Moment hierarchy for the spin-1/2 Heisenberg model on the PtS net

Spins 1/2 sit on the infinite PtS net (square-planar and tetrahedral sites). Its 3D cell has four sites (A1, A2, B1, B2), and B1(0,1,0) is B1 shifted by (0,1,0) cells. Each cell's eight bonds are equivalent, with J = 1: A1–B1, A1–B1(0,1,0), A1–B2, A1–B2(0,1,0), A2–B1, A2–B1(1,0,0), A2–B2(0,0,−1), A2–B2(1,0,−1).
H = Σ J Sᵢ·Sⱼ counts each bond once, with ħ = 1. Bound the ground-state energy per site, e.

Bounds and proved ranges are rounded outwards (lower ends down, upper ends up), and a tiny safety margin can shift even round values. Gaps and percentages come from the printed numbers.

Let c be the mean of ⟨S·S⟩ over the bonds. Then e = 2c. Squares give a first bound. Their four-spin terms cancel by S×S = iS, and an unbonded pair is given its extreme S·S.
Let S be A1's spin, and L the sum over B1, B1(0,1,0), B2, B2(0,1,0). For U = −3S − 0.5 L + iS×L and V = 1.5 + S·L,
  0 ≤ U†·U + V² = 9 + 10S·L + L².
On average S·L = 4c and L² ≤ 6, so 40c ≥ −15.
Multiplying by 0.05 gives e ≥ −0.7500.

Any state bounds e from above. These repeat a unit along the given cell vectors, perhaps with commuting or disjoint gates on top, so that interval arithmetic can evaluate them on the infinite lattice.
optimized unit | repeated by | e ≤
four unentangled spins | (1,0,0) (0,1,0) (0,0,1) | −0.5 + 10⁻⁶
four spins with 8 commuting gates exp(−iθSᶻSᶻ), one a bond, in local axes | (1,0,0) (0,1,0) (0,0,1) | −0.6394
one 16-site cluster | (1,1,0) (1,−1,1) (1,−1,−1) | −0.6017
one 16-site cluster joined by four 4-site gates | (1,1,0) (1,−1,1) (1,−1,−1) | −0.6549

The matrix ⟨P†Q⟩ over any list of operators is positive semidefinite in every state. A ground state averaged over symmetries keeps its energy, so entries can be equated under translations and 16 point operations, and many vanish or coincide by spin symmetries and time reversal. Optimizing over the remaining entries, or moments, is a semidefinite program, whose dual certificate is verified in interval arithmetic. Lists are centred on A1 and B1, with 1 included, and reach is the sum of an operator's sites' distances from the centre, in bonds. For example, with A1, B1, B2 as sites 0 to 2, the matrix's real part, summed over components, includes
P \ Q | S₀ | S₁ | S₂ | iS₀×S₁ | iS₀×S₂
S₀ | 3/4 | c | c | −c | −c
S₁ | c | 3/4 | ⟨S₁·S₂⟩ | c | 0
S₂ | c | ⟨S₁·S₂⟩ | 3/4 | 0 | c
iS₀×S₁ | −c | c | 0 | 3/8 − (1/2)c | (1/2)⟨S₁·S₂⟩
iS₀×S₂ | −c | 0 | c | (1/2)⟨S₁·S₂⟩ | 3/8 − (1/2)c

rung | operators added (how many at each centre) | moments | e ≥ | relative gap to −0.6549 | seconds
1 | Sᵢ to reach 1 (5+5) | 6 | −1.5001 | 129% | <0.1
2 | Sᵢ to reach 4 (81+81) | 126 | −1.5001 | 129% | <0.1
3 | Sᵢ·Sⱼ on bonds to reach 5 (44+44) | 227 | −1.0001 | 53% | 0.1
4 | Sᵢ×Sⱼ on bonds to reach 5 (44+44) | 428 | −0.7012 | 7.1% | 0.4
5 | rank-2 SᵢSⱼ on bonds to reach 5 (44+44) | 428 | −0.7012 | 7.1% | 0.4
6 | products of spins two steps apart to reach 2 (48+48) | 779 | −0.6919 | 5.6% | 0.9
7 | three-spin products to reach 3 (72+72) | 1291 | −0.6866 | 4.8% | 2
8 | Sᵢ to reach 5 (145+145); Sᵢ×Sⱼ on bonds to reach 9 (212+212); products of spins two steps apart to reach 4 (168+168) | 4470 | −0.6804 | 3.9% | 40
Rank 2 is the symmetric traceless part of the tensor product, and pairs two steps apart get all three products. Three-spin products live on connected triples, as Sᵢ(Sⱼ·Sₖ) and Sᵢ·(Sⱼ×Sₖ). The levels of a four-arm star require 4c ≥ −1.5, but rungs 1, 2 and 3 have −3.000, −3.000 and −2.000. Rung 4 has −1.402.

Starting from rung 7's −0.6866, each group of operators is either dropped or extended by one shell, and the extensions' gains were used to choose rung 8:
operators | e ≥ if dropped | next reach (how many) | moments | e ≥ if extended
Sᵢ | −0.7000 | 5 (145+145) | 1810 | −0.6852
Sᵢ·Sⱼ on bonds | −0.6866 | 7 (112+112) | 1570 | −0.6866
Sᵢ×Sⱼ on bonds | −0.6995 | 7 (112+112) | 1847 | −0.6828
rank-2 SᵢSⱼ on bonds | −0.6866 | 7 (112+112) | 2126 | −0.6866
products of spins two steps apart | −0.6893 | 4 (168+168) | 2271 | −0.6851
three-spin products | −0.6919 | 4 (80+80) | 1406 | −0.6865
Dropping Sᵢ costs most, 0.0134 or 42% of that rung's gap. Of the extensions that were run, that of Sᵢ×Sⱼ on bonds gains most, 0.0038 or 12% of that rung's gap. Adding Sᵢ·Sⱼ on bonds gained 0.5 at first, but none of that is lost by dropping them now.

Rung 8 raises the −0.7500 worked out above to −0.6804, with a separate certificate that isn't printed. So −0.6804 ≤ e ≤ −0.6549, which is 0.1549 to 0.1804 below the unentangled state's −0.5. Quantum Monte Carlo on 1024 sites at temperature 1/40 gives an uncertified −0.6596 ± 0.0001, 82% of the way from the lower bound to the upper. Minimizing and maximizing a mean under rung 7 and e ≤ −0.6549 bounds it too.
symmetry-averaged mean | rung 8, uncertified | proved range
S·S on A1–A1(0,1,0) (2 steps) | 0.208 | 0.108 to 0.247
S·S on A1–A2 (2 steps) | 0.186 | 0.097 to 0.235
S·S on A1–B1(1,0,0) (3 steps) | −0.173 | −0.266 to −0.002
S·S on A1–B1(0,0,1) (3 steps) | −0.179 | −0.286 to 0.005
S·S on A1–A1(1,0,0) (4 steps) | 0.174 | ≥ −0.094

At other values of the spin S, rung 7 and a state with commuting gates, its repeating unit and angles chosen afresh for each row, give these bounds, beside the rung's uncertified means, all divided by S²:
S | e/S² ≥ | e/S² ≤ | relative gap | c | S·S on A1–A1(0,1,0)
1 | −2.3465 | −2.2649 | 3.6% | −1.17 | 0.92
3/2 | −2.2241 | −2.1734 | 2.3% | −1.11 | 0.94
2 | −2.1654 | −2.1288 | 1.7% | −1.08 | 0.96
5/2 | −2.1311 | −2.1024 | 1.4% | −1.07 | 0.97
3 | −2.1085 | −2.0850 | 1.1% | −1.05 | 0.97